A spin-4 Bose gas with collision energies 0, 5, 6, 1, 5: bounds for all particle numbers

N bosons of spin f = 4 share one spatial mode, so each has 9 states. With n_F the number of pairs of total spin F = 0, 2, 4, 6, 8,
H = 5 n₂ + 6 n₄ + n₆ + 5 n₈.
Bound the ground-state energy E_N for every N, and the energy per pair e = lim 2E_N/N².

Bounds are rounded outwards (lower ones down, upper ones up), and the certificate's constant and x_F terms down. Gaps and percentages come from the printed numbers.

The energy per pair is linear in the fractions x_F of pairs with each F, and any condensate bounds it from above. In one Zeeman state the x_F are squared Clebsch–Gordan coefficients, and the energies are about 5 for |4⟩, 3.133 for |3⟩, 4.297 for |2⟩, 4.331 for |1⟩ and 3.798 for |0⟩. The lowest has x = (0, 0, 0, 7/15, 8/15). Among all superpositions of two Zeeman states, the following have the two lowest interior minima. The state √p |3⟩ + √(1 − p) |−1⟩ has at most (47/15) p² + 4.3314 (1 − p)² + (826/143) p(1 − p), which is at most 3.098 at p = 0.855. The state √p |3⟩ + √(1 − p) |−2⟩ has at most (47/15) p² + (3072/715) (1 − p)² + 6.0429 p(1 − p), which is at most 3.125 at p = 547/595. Varying all 9 amplitudes gives e ≤ 3.057, with x ≈ (0.11111, 0, 0.22844, 0.40404, 0.25641).

For k = 1, …, 8, the rank-k multipole's square, N + 2 Σ R_k(F) n_F with the 6j symbol R_k(F) = 9{4 4 F; 4 4 k}, isn't negative. So G_k = Σ R_k(F) x_F ≥ −1/(N − 1), which tends to 0. Minimizing over the x_F under such conditions bounds e from below. Start from e ≥ 0 at x₀ = 1, and each time impose the violated one that gains most. Bounds come from the unrounded minima.
1. G₃ = (−770 x₀ − 167 x₂ + 365 x₄ − 119 x₆ + 196 x₈)/770 is −1 there. Imposing G₃ ≥ 0 gives e ≥ 2.229, at x₄ = 119/484 and x₆ = 365/484. In its place, G₁ (which was −1.0) would give 0.952, G₇ (which was −1.0) would give 0.949 and G₅ (which was −1.0) would give 0.703.
2. G₂ = (1540 x₀ + 883 x₂ − 230 x₄ − 791 x₆ + 784 x₈)/1540 is −0.424 there. Imposing G₂ ≥ 0 gives e ≥ 2.766, at x₀ = 2/57, x₆ = 88/171 and x₈ = 77/171. In its place, G₁ (which was −0.085) would give 2.286.
3. G₇ = (−1430 x₀ + 364 x₂ + 560 x₄ + 76 x₆ + x₈)/1430 is −0.00742 there. Imposing G₇ ≥ 0 gives e ≥ 2.792, at x₀ ≈ 0.031, x₂ ≈ 0.013, x₆ ≈ 0.513 and x₈ ≈ 0.443.
All 8 now hold. As Σ x_F = 1,
5 x₂ + 6 x₄ + x₆ + 5 x₈ ≥ 2.7926 + 2.36 G₃ + 3.151 G₂ + 3.584 G₇ + 1.1557 x₄,
so for every N, 2.7926 N(N − 1) − 9.095 N ≤ 2E_N ≤ 3.057 N(N − 1). This certificate is rounded.

Unrounded, the best condensate has G₁ ≈ 0, G₂ ≈ 0, G₃ ≈ 0, G₄ ≈ 0.23, G₅ ≈ 0, G₆ ≈ 0.28, G₇ ≈ 0, G₈ ≈ 0.14. With its energy rounded up to 3.057, the excess of 0.2644 over 2.7926 comes from the certificate's terms (multiplier times value in the unrounded state), led by 1.1557·0.228 for x₄ (100%).

Any q of the bosons have at least the q-particle ground energy, so that energy per pair also bounds e. It can be taken for the plain H, or after subtracting the best multiples of the G_k.
q | levels | e ≥, plain | e ≥, with G_k | gap | time
2 | 5 | 0.000 | 2.792 | 30% | <1 ms
3 | 13 | 1.890 | 2.801 | 29% | 0.1 s
4 | 33 | 1.890 | 2.801 | 29% | 0.3 s
6 | 151 | 2.367 | 2.813 | 28% | 0.4 s
8 | 526 | 2.572 | 2.829 | 26% | 1 s
Gaps are shares of 59/15 − 3.057, the gain over the mean pair energy. So 2.829 ≤ e ≤ 3.057, with the lower bound from the row q = 8, whose own certificate isn't printed. With the energy capped at that upper bound, the linear program proves that the optimal condensate has a spin per boson, √(20 G₁), of at most 2.96.

At finite N, the bounds on E_N are:
N | ≥ (same certificate) | ≥ (linear program at this N) | ≤ (diagonalization) | ≤ (condensate)
6 | 14.6 | 21.1 | 35.6 | 45.9
8 | 41.8 | 50.3 | 72.1 | 85.6
9 | 59.6 | 69.1 | 96.4 | 110.1
12 | 129.7 | 141.9 | 182.3 | 201.8
16 | 262.3 | 277.7 | 341.7 | 366.9